Temple and Schur bounds for Ni₅ as a trigonal bipyramid without equatorial bonds

All 5 sites are Ni²⁺ (s = 1). H = Σ J Sᵢ·Sⱼ over 6 bonds (model values, cm⁻¹):
J = 24 on 1–5
J = 20 on 1–4, 3–4, 3–5
J = 18 on 2–5
J = 15 on 2–4
Bound E(S), the lowest energy of total spin S, and find the ground state's spin.

Bounds are rounded outwards (lower ones down, upper ones up), and the squared elements w and the terms of Schur's sum are rounded up. Errors and differences come from the printed numbers.

With S(…) summing spins, H is H₀ = 20 S(1,2,3)·S(4,5) plus V = 4 S₁·S₅ − 5 S₂·S₄ − 2 S₂·S₅. If S(1,3), S(1,2,3) and S(4,5) have spins a, b and c, H₀ has Kambe's levels ε = −10 b(b+1) − 10 c(c+1) + 10 S(S+1). Piece by piece,
  4 S₁·S₅ ≥ −4×1×(1 + 1) = −8
  −5 S₂·S₄ ≥ −5×1×1 = −5
  −2 S₂·S₅ ≥ −2×1×1 = −2
So V ≥ −8 − 5 − 2 = −15.

By Weyl, a sector's nth level is at least its nth ε − 15; ρ is this bound for n = 2. Its first Kambe state has ⟨H⟩ = η ≥ E, where each bond of V adds J × projection factors × the dot product of the groups it joins. V's squared elements w to other states follow from 6j symbols, and only nonzero ones are listed. Temple gives E ≥ η − Σw/(ρ − η) if η < ρ. The Schur complement gives E ≥ L if L < ρ and Σ w/(ε − 15 − L) ≤ η − L.

S = 1, 15 multiplets: (a, b, c) = (2, 3, 2) at ε = −160, (1, 2, 2) at −100, (2, 2, 2) at −100, (0, 1, 2) at −60, …
  η = −160 + 4×(1/3)×(1/2)×(−8) − 5×(1/3)×(1/2)×(−8) − 2×(1/3)×(1/2)×(−8) = −156, and ρ = −115.
  To (1, 2, 2) at −100: w = 4²×7/60 < 1.867
  To (2, 2, 2) at −100: w = (4 + 2×5 + 2×2)²×7/180 = 12.6
  To (1, 2, 1) at −60: w = 4²×7/20 = 5.6
  To (2, 2, 1) at −60: w = (4 − 2×5 + 2×2)²×7/60 < 0.4667
  Temple: E ≥ −156 − 20.5337/41 ≥ −156.501.
  Schur: L = −156.424 works, as 1.867/41.424 + 12.6/41.424 + 5.6/81.424 + 0.4667/81.424 ≤ 0.0451 + 0.3042 + 0.0688 + 0.0058 = 0.4239 ≤ 0.424.

S = 2, 15 multiplets: (a, b, c) = (2, 3, 2) at ε = −120, (2, 3, 1) at −80, (1, 2, 2) at −60, (2, 2, 2) at −60, …
  η = −120 + 4×(1/3)×(1/2)×(−6) − 5×(1/3)×(1/2)×(−6) − 2×(1/3)×(1/2)×(−6) = −117, and ρ = −95.
  To (2, 3, 1) at −80: w = (4 + 5 − 2)²×2/9 < 10.89
  To (1, 2, 2) at −60: w = 4²×3/10 = 4.8
  To (2, 2, 2) at −60: w = (4 + 2×5 + 2×2)²×1/10 = 32.4
  To (1, 2, 1) at −20: w = 4²×7/30 < 3.734
  To (2, 2, 1) at −20: w = (4 − 2×5 + 2×2)²×7/90 < 0.3112
  Temple: E ≥ −117 − 52.1352/22 ≥ −119.370.
  Schur: L = −118.373 works, as 10.89/23.373 + 4.8/43.373 + 32.4/43.373 + 3.734/83.373 + 0.3112/83.373 ≤ 0.466 + 0.1107 + 0.7471 + 0.0448 + 0.0038 = 1.3724 ≤ 1.373.

S = 0, 6 multiplets: (a, b, c) = (1, 2, 2) at ε = −120, (2, 2, 2) at −120, (0, 1, 1) at −40, (1, 1, 1) at −40, …
  η = −120 + 4×(1/4)×(1/2)×(−6) − 5×(1/2)×(1/2)×(−6) − 2×(1/2)×(1/2)×(−6) = −112.5. The lowest ε is degenerate, so Weyl's E ≥ −135 stands.

Diagonalization certifies −156.31909 ≤ E(1) ≤ −156.31908. Errors from that upper end, relative to η − E ≈ −156 + 156.31908 = 0.31908, with Schur and Ritz keeping the lowest Kambe states exactly:
  Weyl: ≥ −175 (5855%)
  Temple: ≥ −156.501 (57%)
  1 state: ≥ −156.424 (33%), ≤ −156 (100%)
  3 states: ≥ −156.333 (4.4%), ≤ −156.255 (20%)
  8 states: ≥ −156.31914 (0.019%), ≤ −156.31868 (0.13%)
With the true second level, about −102.32, in place of ρ, Temple's formula would give −156 − 20.5337/53.68 ≈ −156.383, an error of 20%.

For other spins Weyl gives E(3) ≥ −75 from (2, 3, 2), E(4) ≥ 5 from (2, 3, 2), E(5) ≥ 105 from (2, 3, 2). So S = 1 is lowest, by between −135 + 156.31908 = 21.31908 and −117 + 156.31909 = 39.31909 cm⁻¹.